Moment hierarchy for the spin-1/2 Heisenberg model on a bond-depleted simple cubic lattice, J = (1, 0.2, 0.5)

Spins 1/2 sit on an infinite simple cubic lattice with 1/3 of its bonds removed. Its 3D cell has four sites (A1 to A4), and A3(0,0,1) is A3 shifted by (0,0,1) cells. Each cell's eight bonds form three symmetry classes:
class 1, J₁ = 1: A1–A3, A1–A3(0,0,1), A2–A4, A2–A4(0,0,1) (making chains)
class 2, J₂ = 0.2: A1–A2, A3–A4 (making dimers)
class 3, J₃ = 0.5: A1–A4(−1,−1,0), A2–A3(0,1,1) (making dimers)
H = Σ J Sᵢ·Sⱼ counts each bond once, with ħ = 1. Bound the ground-state energy per site, e.

Bounds and proved ranges are rounded outwards (lower ends down, upper ends up), and a tiny safety margin can shift even round values. Gaps and percentages come from the printed numbers.

Let c₁, c₂, c₃ be the means of ⟨S·S⟩ over each class. Then e = c₁ + 0.1 c₂ + 0.25 c₃. Squares give a first bound. Their four-spin terms cancel by S×S = iS, and an unbonded pair is given its extreme S·S.
Let S be A1's spin, and L₁ the sum over A3, A3(0,0,1), L₂ the spin of A2 and L₃ the spin of A4(−1,−1,0). For U = −2.19 S − 0.5 L₁ − 0.08 L₂ − 0.21 L₃ + iS×(L₁ + 0.16 L₂ + 0.43 L₃) and V = 1.1 + S·(L₁ + 0.16 L₂ + 0.43 L₃),
  0 ≤ U†·U + V² = 4.807075 + 6.77 S·L₁ + 1.352 S·L₂ + 3.3837 S·L₃ + L₁² + 0.32 L₁·L₂ + 0.855 L₁·L₃ + 0.0256 L₂² + 0.1368 L₂·L₃ + 0.182775 L₃².
On average S·L₁ = 2c₁, S·L₂ = c₂, S·L₃ = c₃, L₁² ≤ 2, L₁·L₂ ≤ 0.5, L₁·L₃ ≤ 0.5, L₂² = 0.75, L₂·L₃ ≤ 0.25 and L₃² = 0.75, so 13.54 c₁ + 1.352 c₂ + 3.3837 c₃ ≥ −1213609/160000.
Multiplying by 0.07386 gives e ≥ −0.56024 + R, with the remainder R = −0.00007 c₁ + 0.00015 c₂ + 0.00008 c₃ (rounded away from zero). Since c₁ ≤ 1/4, c₂ ≥ −3/4 and c₃ ≥ −3/4, R ≥ −0.00019. So e ≥ −0.5605.

Any state bounds e from above. These repeat a unit along the given cell vectors, perhaps with commuting or disjoint gates on top, so that interval arithmetic can evaluate them on the infinite lattice.
optimized unit | repeated by | e ≤
eight unentangled spins | (1,2,1) (1,0,0) (0,0,1) | −0.3375 + 10⁻⁶
eight spins with 16 commuting gates exp(−iθSᶻSᶻ), one a bond, in local axes | (1,2,1) (1,0,0) (0,0,1) | −0.4653
one 16-site cluster | (1,2,1) (1,0,1) (1,0,−1) | −0.4452
one 16-site cluster joined by four 4-site gates | (1,2,1) (1,0,1) (1,0,−1) | −0.4752

The matrix ⟨P†Q⟩ over any list of operators is positive semidefinite in every state. A ground state averaged over symmetries keeps its energy, so entries can be equated under translations and 8 point operations, and many vanish or coincide by spin symmetries and time reversal. Optimizing over the remaining entries, or moments, is a semidefinite program, whose dual certificate is verified in interval arithmetic. The list is centred on A1, with 1 included, and reach is the sum of an operator's sites' distances from the centre, in bonds. For example, with A1, A3, A2 as sites 0 to 2, the matrix's real part, summed over components, includes
P \ Q | S₀ | S₁ | S₂ | iS₀×S₁ | iS₀×S₂
S₀ | 3/4 | c₁ | c₂ | −c₁ | −c₂
S₁ | c₁ | 3/4 | ⟨S₁·S₂⟩ | c₁ | 0
S₂ | c₂ | ⟨S₁·S₂⟩ | 3/4 | 0 | c₂
iS₀×S₁ | −c₁ | c₁ | 0 | 3/8 − (1/2)c₁ | (1/2)⟨S₁·S₂⟩
iS₀×S₂ | −c₂ | 0 | c₂ | (1/2)⟨S₁·S₂⟩ | 3/8 − (1/2)c₂

rung | operators added (how many) | moments | e ≥ | relative gap to −0.4752 | uncertified c₁, c₂, c₃ | seconds
1 | Sᵢ to reach 1 (5) | 7 | −1.0126 | 113% | −0.75, −0.75, −0.75 | <0.1
2 | Sᵢ to reach 4 (72) | 166 | −1.0126 | 113% | −0.75, −0.75, −0.75 | <0.1
3 | Sᵢ·Sⱼ on bonds to reach 3 (16) | 203 | −0.6905 | 45% | −0.55, −0.32, −0.45 | <0.1
4 | Sᵢ×Sⱼ on bonds to reach 5 (44) | 498 | −0.5191 | 9.2% | −0.45, −0.15, −0.24 | 0.2
5 | rank-2 SᵢSⱼ on bonds to reach 3 (16) | 498 | −0.5191 | 9.2% | −0.45, −0.15, −0.24 | 0.3
6 | products of spins two steps apart to reach 2 (48) | 947 | −0.5127 | 7.9% | −0.44, −0.15, −0.23 | 0.9
7 | three-spin products to reach 2 (24) | 1359 | −0.5089 | 7.1% | −0.44, −0.16, −0.23 | 2
8 | Sᵢ to reach 5 (126); Sᵢ·Sⱼ on bonds to reach 7 (100); Sᵢ×Sⱼ on bonds to reach 7 (100); rank-2 SᵢSⱼ on bonds to reach 7 (100); three-spin products to reach 4 (80) | 4198 | −0.5031 | 5.9% | −0.43, −0.16, −0.23 | 34
Rank 2 is the symmetric traceless part of the tensor product, and pairs two steps apart get all three products. Three-spin products live on connected triples, as Sᵢ(Sⱼ·Sₖ) and Sᵢ·(Sⱼ×Sₖ). The levels of a two-arm star require 2c₁ ≥ −1, but rungs 1, 2 and 3 have −1.50, −1.50 and −1.10. Rung 4 has −0.90. Here and below, a list inherits the bound of any list that it contains, where that is higher than its own solve gave.

Starting from rung 7's −0.5089, each group of operators is either dropped or extended by one shell, and the extensions' gains were used to choose rung 8:
operators | e ≥ if dropped | next reach (how many) | moments | e ≥ if extended
Sᵢ | −0.5265 | 5 (126) | 1997 | −0.5079
Sᵢ·Sⱼ on bonds | −0.5090 | 5 (44) | 1592 | −0.5089
Sᵢ×Sⱼ on bonds | −0.5255 | 7 (100) | 2229 | −0.5066
rank-2 SᵢSⱼ on bonds | −0.5090 | 5 (44) | 1592 | −0.5089
products of spins two steps apart | −0.5112 | 4 (177) | 2879 | −0.5076
three-spin products | −0.5127 | 3 (72) | 1713 | −0.5065
Dropping Sᵢ costs most, 0.0176 or 52% of that rung's gap. Adding Sᵢ·Sⱼ on bonds gained 0.3221 at first, but only 0.0001 of that is lost by dropping them now.

Rung 8 raises the −0.5605 worked out above to −0.5031, with a separate certificate that isn't printed. So −0.5031 ≤ e ≤ −0.4752, which is 0.1377 to 0.1656 below the unentangled state's −0.3375. Quantum Monte Carlo on 1024 sites at temperature 1/40 gives an uncertified −0.4850 ± 0.0001, 65% of the way from the lower bound to the upper. Minimizing and maximizing a mean under rung 7 and e ≤ −0.4752 bounds it too.
symmetry-averaged mean | rung 8, uncertified | best trial state | proved range
c₁ | −0.430 | −0.417 | −0.459 to −0.348
c₂ | −0.158 | −0.148 | −0.367 to 0.156
c₃ | −0.230 | −0.172 | −0.432 to −0.017
S·S on A1–A4 (2 steps) | 0.138 | not run | −0.173 to 0.237
S·S on A1–A1(0,0,1) (2 steps) | 0.199 | not run | 0.081 to 0.245
S·S on A1–A3(−1,0,0) (3 steps) | −0.142 | not run | ≥ −0.313
S·S on A1–A2(0,0,1) (3 steps) | −0.131 | not run | not run
S·S on A1–A1(1,0,0) (4 steps) | 0.142 | not run | not run

At other values of J₃, rung 7 and a state with commuting gates, its repeating unit and angles chosen afresh for each row, give these bounds, beside the rung's uncertified means:
J₃ | e ≥ | e ≤ | relative gap | c₁ | c₂ | c₃ | S·S on A1–A4
−0.1 | −0.4740 | −0.4263 | 11% | −0.45 | −0.17 | 0.09 | 0.15
0.1 | −0.4743 | −0.4266 | 11% | −0.45 | −0.17 | −0.11 | 0.15
0.3 | −0.4887 | −0.4441 | 10% | −0.45 | −0.16 | −0.17 | 0.14
0.7 | −0.5352 | −0.4907 | 9.1% | −0.42 | −0.15 | −0.29 | 0.14
0.9 | −0.5675 | −0.5205 | 9.0% | −0.39 | −0.15 | −0.35 | 0.14
1.3 | −0.6486 | −0.5944 | 9.1% | −0.34 | −0.13 | −0.45 | 0.13